Free energy of the Potts lattice gas on the checkerboard lattice

The infinite checkerboard lattice has sites A and B in each cell (x,y). The bonds are A–A(1,0), A–B, A–B(1,0), A–B(0,−1), A–B(1,−1), B–B(0,1) and their translates, where a bare letter means cell 0. Each site is empty (0, with n = 0) or holds a particle a, b or c (n = 1). sᵢⱼ is 1 for two particles of the same species and otherwise 0. The Boltzmann weight has a factor (1/3)^sᵢⱼ for each bond and 10^nᵢ for each site. Z sums these weights on a box of N sites with free boundaries. Bound p = lim (ln Z)/N, which is −βf per site.

Bounds are rounded outwards (lower ones down, upper ones up). Gaps and percentages come from the printed numbers.

Give the states 0, a, b, c independent probabilities (1/6, 5/18, 5/18, 5/18) on every site. By Gibbs–Bogoliubov, p is at least any state's entropy plus its mean log weight, here 1.3661 + (25/36) ln(1/3) + (5/6) ln 10, so p ≥ 2.5219.

Order the sites by y, then x, then letter, and write the weight as a product of one factor W per site, which depends on that site and on a few earlier ones, its shield. Summing over the last site turns its W into a number R(shield), and so on backwards, so each site multiplies Z by between min R and max R. Moving a positive factor from some sites in one W to their translates in another leaves p unchanged, and can make R more even. Each site is numbered 0, and its shield 1, 2, … is the first k of its list.
A: A(−1,0), B(1,−1), B(0,−1), B(2,−1), B(−1,0), B(3,−1)
B: A, A(−1,0), B(0,−1), B(−1,0), B(−2,0), B(1,−1)
Shield states are listed up to permuting the species.

With nothing moved, only the sites that interact with site 0 matter.
A: W = (1/3)^(s₀₁ + s₀₂ + s₀₃) · 10^n₀, so R(000) = 1 + 3×10 = 31, R(00a) = R(0a0) = R(a00) = 73/3, R(0aa) = R(a0a) = R(aa0) = 199/9, R(0ab) = R(a0b) = R(ab0) = 53/3, R(aaa) = 577/27, R(aab) = R(aba) = R(abb) = 139/9, R(abc) = 1 + 3×10/3 = 11.
B: W = (1/3)^(s₀₁ + s₀₂ + s₀₃) · 10^n₀, so R(000) = 1 + 3×10 = 31, R(00a) = R(0a0) = R(a00) = 73/3, R(0aa) = R(a0a) = R(aa0) = 199/9, R(0ab) = R(a0b) = R(ab0) = 53/3, R(aaa) = 577/27, R(aab) = R(aba) = R(abb) = 139/9, R(abc) = 1 + 3×10/3 = 11.
Hence 11 × 11 ≤ e^(2p) ≤ 31 × 31, and 2.397 ≤ p ≤ 3.434.

At k = 3, move factors from 1 of A to 0 of A; 3 of A to 0 of B; 2 of B to 0 of A; 3 of B to 0 of B; 1,3 of A to 0,2 of A and 2,3 of B to 0,2 of A.
A: W = (1/3)^(s₀₁ + s₀₂ + s₀₃) · 10^n₀ · (8/11)^(n₀ − n₁ − s₀₂) · (7/5)^n₃ · (3/4)^n₀ · (13/10)^(s₀₂ − s₁₃), so R(000) = 17.36, R(00a) = 19.22, R(0a0) = 1 + 3.250 + 2×5.455 = 15.16, R(0aa) = 18.19, R(0ab) = 16.13, R(a00) = 18.88, R(a0a) = 18.53, R(a0b) = 1.93 + 2×3.50 + 10.50 = 19.43, R(aa0) = 17.86, R(aaa) = 18.17, R(aab) = R(abb) = 18.01, R(ab0) = 15.84, R(aba) = 15.27, R(abc) = 15.18.
B: W = (1/3)^(s₀₁ + s₀₂ + s₀₃) · 10^n₀ · (5/7)^n₀ · (4/3)^n₂ · (7/11)^(n₀ − n₃) · (8/11)^s₂₃, so R(000) = 14.64, R(00a) = 1.571 + 2.381 + 2×7.143 ≈ 18.24, R(0a0) = 15.47, R(0aa) = 16.15, R(0ab) = 17.97, R(a00) = 11.61, R(a0a) = 16.65, R(a0b) = 13.48, R(aa0) = 14.13, R(aaa) = 15.63, R(aab) = R(aba) = 15.85, R(ab0) = 1.33 + 2×2.02 + 6.06 = 11.43, R(abb) = 11.53, R(abc) = 11.62.
Hence, rounding outwards, 15.15 × 11.43 ≤ e^(2p) ≤ 19.43 × 18.24, and 2.577 ≤ p ≤ 2.936.

Next, arbitrary moved factors are optimized for each side separately, the lower one by a local search. The upper bound is then the Markov entropy decomposition, which replaces the entropy per site by that of a site given its shield. Gaps are relative to Δ = p − 2.4953, the gain over uniformly random states, which is 0.221 at the midpoint of the best bounds.
k | shield states | p ≥ | p ≤ | gap/Δ | time
3 | 30 | 2.679 | 2.744 | 29% | 0.3 s
4 | 102 | 2.701 | 2.730 | 13% | 0.3 s
5 | 374 | 2.702 | 2.725 | 10% | 0.7 s
6 | 1,430 | 2.7126 | 2.7200 | 3.3% | 2 s

Adding B(3,−1) for A and B(1,−1) for B at k = 6 divides the gap by 3.1, while adding B(−1,0) for A and B(−2,0) for B at k = 5 removes 21% of it. The Bethe approximation, 2.7773, lies 26% of Δ above the best upper bound. At k = 5, the upper bound is 3.434 with nothing moved, 3.083 with one-site factors, 2.734 with pairs and 2.725 with triples, as with all factors.

The local distribution that attains the k = 6 upper bound has, uncertified, ⟨sᵢⱼ⟩ = 0.146 and ⟨nᵢ⟩ = 0.867, against 0.231 and 0.833 in the product state. With the weight 10^(nᵢ) changed to w^(nᵢ), w = 8 gives p ≤ 2.5290 and w = 25/2 gives p ≤ 2.9156. As p is convex in ln w, with slope ⟨nᵢ⟩, chords to p ≥ 2.7126 prove 0.822 ≤ ⟨nᵢ⟩ ≤ 0.910, averaged over sites.